The ground-state spin of Ni₁₂ as a ring of 12 with third-neighbour bonds

All 12 sites are Ni²⁺ (s = 1). H = Σ J Sᵢ·Sⱼ over 24 bonds (model values, cm⁻¹):
J = 12 on 1–2, 1–12, 2–3, 3–4, 4–5, 5–6, 6–7, 7–8, 8–9, 9–10, 10–11, 11–12
J = −4 on 1–4, 1–10, 2–5, 2–11, 3–6, 3–12, 4–7, 5–8, 6–9, 7–10, 8–11, 9–12
Without diagonalizing, which total spin from 0 to 12 has the least energy E(S)? M is the total Sᶻ.

Bounds are rounded outwards (lower ones down, upper ones up). Differences and the percentage come from the printed bounds.

Lieb–Mattis fails on the loop 1–2–3–4–1, with its 3 antiferromagnetic bonds. A best collinear state turns 2, 5, 8, 11 down and frustrates 1–12, 3–4, 6–7, 9–10, for an energy −192 + 2×48 = −96 and |M| = 4. Others tie with it at |M| = 0 and 2.

S(A) sums the spins on the sites A, and a ⊗ b → c gives the sizes of two spins and of their sum. In a coupled state Sᵢ acts as gᵢS(A) (projection theorem), with g = 1 at first. Joining A to B adds the energy K times the product S(A)·S(B), where K = Σ J gᵢgⱼ over the bonds between them:
  Align S(1,3) to 2: g = 1/2.
  Align S(4,6) to 2: g = 1/2.
  Align S(7,9) to 2: g = 1/2.
  Align S(10,12) to 2: g = 1/2.
  S(1,3) with S₂, 2 ⊗ 1 → 1: product (2 − 6 − 2)/2 = −3, K = 2×12×(1/2) = 12, energy −36; g scales by (6 − 3)/2 = 3/2 and −1/2.
  S(7,9) with S₈, 2 ⊗ 1 → 1: product (2 − 6 − 2)/2 = −3, K = 2×12×(1/2) = 12, energy −36; g scales by (6 − 3)/2 = 3/2 and −1/2.
  S(4,6) with S₅, 2 ⊗ 1 → 1: product (2 − 6 − 2)/2 = −3, K = 2×12×(1/2) = 12, energy −36; g scales by (6 − 3)/2 = 3/2 and −1/2.
  S(1,2,3) with S(7,8,9), 1 ⊗ 1 → 2: product (6 − 2 − 2)/2 = 1, K = 0, energy 0; g scales by 1/2 and 1/2.
  S(1,2,3,7,8,9) with S(4,5,6), 2 ⊗ 1 → 1: product (2 − 6 − 2)/2 = −3, K = −4×4×(3/8)×(3/4) − 2×4×(−1/2)×(−1/4) + 2×12×(3/8)×(3/4) = 1.25, energy −3.75; g scales by (6 − 3)/2 = 3/2 and −1/2.
  S(1…9) with S₁₁, 1 ⊗ 1 → 2: product (6 − 2 − 2)/2 = 1, K = −2×4×(−3/8) = 3, energy 3; g scales by 1/2 and 1/2.
  S(1…9,11) with S(10,12), 2 ⊗ 2 → 0: product (0 − 6 − 6)/2 = −6, K = −4×4×(9/32)×(1/2) + 2×12×(9/32)×(1/2) + 2×12×(1/2)×(1/2) = 7.125, energy −42.75.
So min E ≤ −3×36 − 3.75 + 3 − 42.75 = −151.5, with S = 0. A matrix-product state certifies E(0) ≤ −189.25. Any sector with a lower bound above that is out.

Split H − 48M into solvable pieces and their symmetry images, whose minima add up to a lower bound. M′ is a piece's own M:
  12 S₁·S₂ − 24M′ is least at 1 ⊗ 1 → 1: 12×(−1) − 24×1 = −36 [12 images]
  −4 S₁·S₄ is least at 1 ⊗ 1 → 2: 4×(−1) = −4 [12 images]
The pieces' fields total 2×24 = 48 on every site. The sum is −12×36 − 12×4 = −480, so at M = S, E(S) ≥ −480 + 48S. That reaches −189.25 at S ≈ 6.06, and excludes S ≥ 7.

A moment bound minimizes ⟨H⟩ requiring only ⟨O†O⟩ ≥ 0 for spin polynomials O of a given degree (at degree 3, scalars and vectors on connected sites), and that S² acts as S(S+1) in the moments used. Optimality adds two facts about a sector's lowest state: ⟨[H, Sᵢ·Sⱼ×Sₖ]⟩ = 0, and ⟨[O, [H, O]]⟩ ≥ 0 for O = Σ c Sᵢ·Sⱼ. Certified bounds on E(S) (costs are for S = 0), with a dash where one wasn't run:
S | multiplets | degree 1 (6 moments, <0.1 s) ≥ | degree 2 (126, 0.2 s) ≥ | + optimality (126, 0.2 s) ≥ | + degree 3 (1095, 3 s) ≥ | trial ≤
0 | 4213 | −249.42 | −193.26 | −192.49 | −189.79 | −189.25
1 | 11,298 | −246.35 | −190.20 | −189.42 | −185.93 | −180.90
2 | 15,026 | −240.22 | −183.60 | – | – | –
3 | 14,938 | −231.03 | −173.12 | – | – | –
4 | 12,078 | −218.77 | −158.33 | – | – | –
5 | 8162 | −203.44 | −139.19 | – | – | –
6 | 4642 | −185.05 | – | – | – | –
The spins not listed are already excluded.

Degree 1 removes S = 6; degree 2 removes S = 2 to 5; optimality removes none; degree 3 removes S = 1. E(0) is enclosed to 0.54 cm⁻¹ (0.29% of 189.25). So the ground state has S = 0. The lowest level of another spin lies between −185.93 + 189.25 = 3.32 and −180.9 + 189.79 = 8.89 cm⁻¹ higher.

Uncertified, symmetrized ⟨Sᵢ·Sⱼ⟩ at S = 0 in the last relaxation (trial state in brackets), for one bond of each symmetry class: −1.30 (−1.30) on 1–2, 0.05 (0.04) on 1–4.